Bound states of a network with eight attractive vertices and three leads

The wires are AB, AH, BC, BD, BE, DG, DJ, EF, FI, IK of length 1; CH, FH, GJ of length 2. Half-infinite leads start at C, E and H. A continuous ψ has the energy ∫ψ′² + Σαψ(vertex)², with α = −1 at A, B, C, D, E, G, I and J; α = 0 at F, H and K. Count the levels λ = −κ² below the continuum, and bound them.

Bounds on λ and κ are rounded outwards (lower ones down, upper ones up), and for the supersolution κ coth κℓ is rounded down and κ/sinh κℓ up. Percentages and factors come from the printed bounds, and are rounded up.

For given vertex values, named after the vertices, the least energy is approached with ψ linear on the wires and nearly constant on the leads:

A² + 3B² + C²/2 + 2D² + E² + 5F²/2 + G²/2 + 2H² + I² + J²/2 + K² − 2AB − 2AH − 2BC − 2BD − 2BE − CH − 2DG − 2DJ − 2EF − FH − 2FI − GJ − 2IK
= (K − I)² + (A − B − H)² + (1/2)(C − 2B − H)² + (E − B − F)² + (1/2)(G − 2D − J)² + (1/2)(H − 4B − F)² − 9(B + D/9 + F/3)² + (1/9)(D + 3F − 18J)² − 36(J − F/6)² + 2(F − I/2)² − (1/2)I².

With three negative squares, there are exactly three negative levels.

Cutting every wire at its midpoint lowers all levels, and forcing ψ = 0 at a vertex's neighbours raises the lowest. Either way, each attractive vertex is left at the centre of a star, whose κ solves one equation.

vertex | cut star | pinned star
A, I | κ[2 tanh(κ/2)] = 1, κ ≤ 1.044 | unbound: Σ1/ℓ = 2 ≥ 1
B | κ[4 tanh(κ/2)] = 1, κ ≤ 0.723 | unbound: Σ1/ℓ = 4 ≥ 1
C | κ[1 + tanh(κ/2) + tanh(κ)] = 1, κ ≤ 0.562 | unbound: Σ1/ℓ = 3/2 ≥ 1
D | κ[3 tanh(κ/2)] = 1, κ ≤ 0.84 | unbound: Σ1/ℓ = 3 ≥ 1
E | κ[1 + 2 tanh(κ/2)] = 1, κ ≤ 0.624 | unbound: Σ1/ℓ = 2 ≥ 1
G, J | κ[tanh(κ/2) + tanh(κ)] = 1, κ ≤ 0.888 | unbound: Σ1/ℓ = 3/2 ≥ 1

So λ₁ ≥ −1.09. No pinned star binds, though the network does.

For given vertex values, the least energy plus κ²∫ψ² is a quadratic form. Its matrix Q has the diagonal α + κ×(leads) + Σκ coth κℓ and the off-diagonals −κ/sinh κℓ. At κ = 0.8, (κ coth κℓ, κ/sinh κℓ) is (1.204, 0.901) for ℓ = 1; (0.867, 0.337) for ℓ = 2. Rounded down and applied to (30, 36, 20, 83, 19, 10, 102, 10, 13, 102, 10), Q gives

A: 1.408×30 − 0.901×(36 + 10) = 0.794
B: 3.816×36 − 0.901×(30 + 20 + 83 + 19) = 0.424
C: 1.871×20 − 0.901×36 − 0.337×10 = 1.614
D: 2.612×83 − 0.901×(36 + 102 + 102) = 0.556
E: 2.208×19 − 0.901×(36 + 10) = 0.506
F: 3.275×10 − 0.901×(19 + 13) − 0.337×10 = 0.548
G: 1.071×102 − 0.901×83 − 0.337×102 = 0.085
H: 3.738×10 − 0.901×30 − 0.337×(20 + 10) = 0.24
I: 1.408×13 − 0.901×(10 + 10) = 0.284
J: 1.071×102 − 0.901×83 − 0.337×102 = 0.085
K: 1.204×10 − 0.901×13 = 0.327

Such a positive vector with no negative row (a supersolution) makes Q positive semidefinite, so λ₁ ≥ −0.64. In general Q has one negative pivot for each level below −κ². Take the pivots from A to K.

At κ = 0.797 they are 1.41, 3.24, 1.61, 2.32, 1.88, 2.84, 0.711, 2.74, 1.11, 0.0076, 0.281, and at 0.796 the negative one is K's −0.28, so −0.6353 ≤ λ₁ ≤ −0.6336.
At κ = 0.589 they are 1.23, 2.72, 1.09, 1.91, 1.29, 2.25, 0.315, 0.766, 0.596, −6.70, 0.0022, and at 0.588 the negative ones are J's −7.1 and K's −0.0012, so −0.3470 ≤ λ₂ ≤ −0.3457.
At κ = 0.374 they are 1.09, 2.31, 0.597, 1.44, 0.428, 0.452, −3.14, 3.57, 0.705, −1.90, 0.0042, and at 0.373 the negative ones are G's −3.5, J's −1.9 and K's −0.00072, so −0.13988 ≤ λ₃ ≤ −0.13912.

Against those upper bounds, κ² of the deepest cut stars overstates the binding energies by at most 73%, a factor of 3.2 and a factor of 5.7, and the supersolution, with κ set just above the numerical ground state's, overstates the first by at most 1.1%.

With R the inverse of the zero-energy form's matrix, changing one α by −1/Rᵥᵥ makes that form singular, and a level passes through zero.

vertex | α | Rᵥᵥ | the count becomes
A | −1 | 2/9 | 4 for α < −11/2
B | −1 | −1/9 | 2 for α ≥ 8
C | −1 | 0 | 3 for every α
D | −1 | 0 | 3 for every α
E | −1 | 8/9 | 4 for α < −17/8 ≈ −2.13
F | 0 | 0 | 3 for every α
G | −1 | −1/36 | 2 for α ≥ 35
H | 0 | 2/9 | 4 for α < −9/2
I | −1 | −2 | 2 for α ≥ −1/2
J | −1 | −1/36 | 2 for α ≥ 35
K | 0 | −1 | 2 for α ≥ 1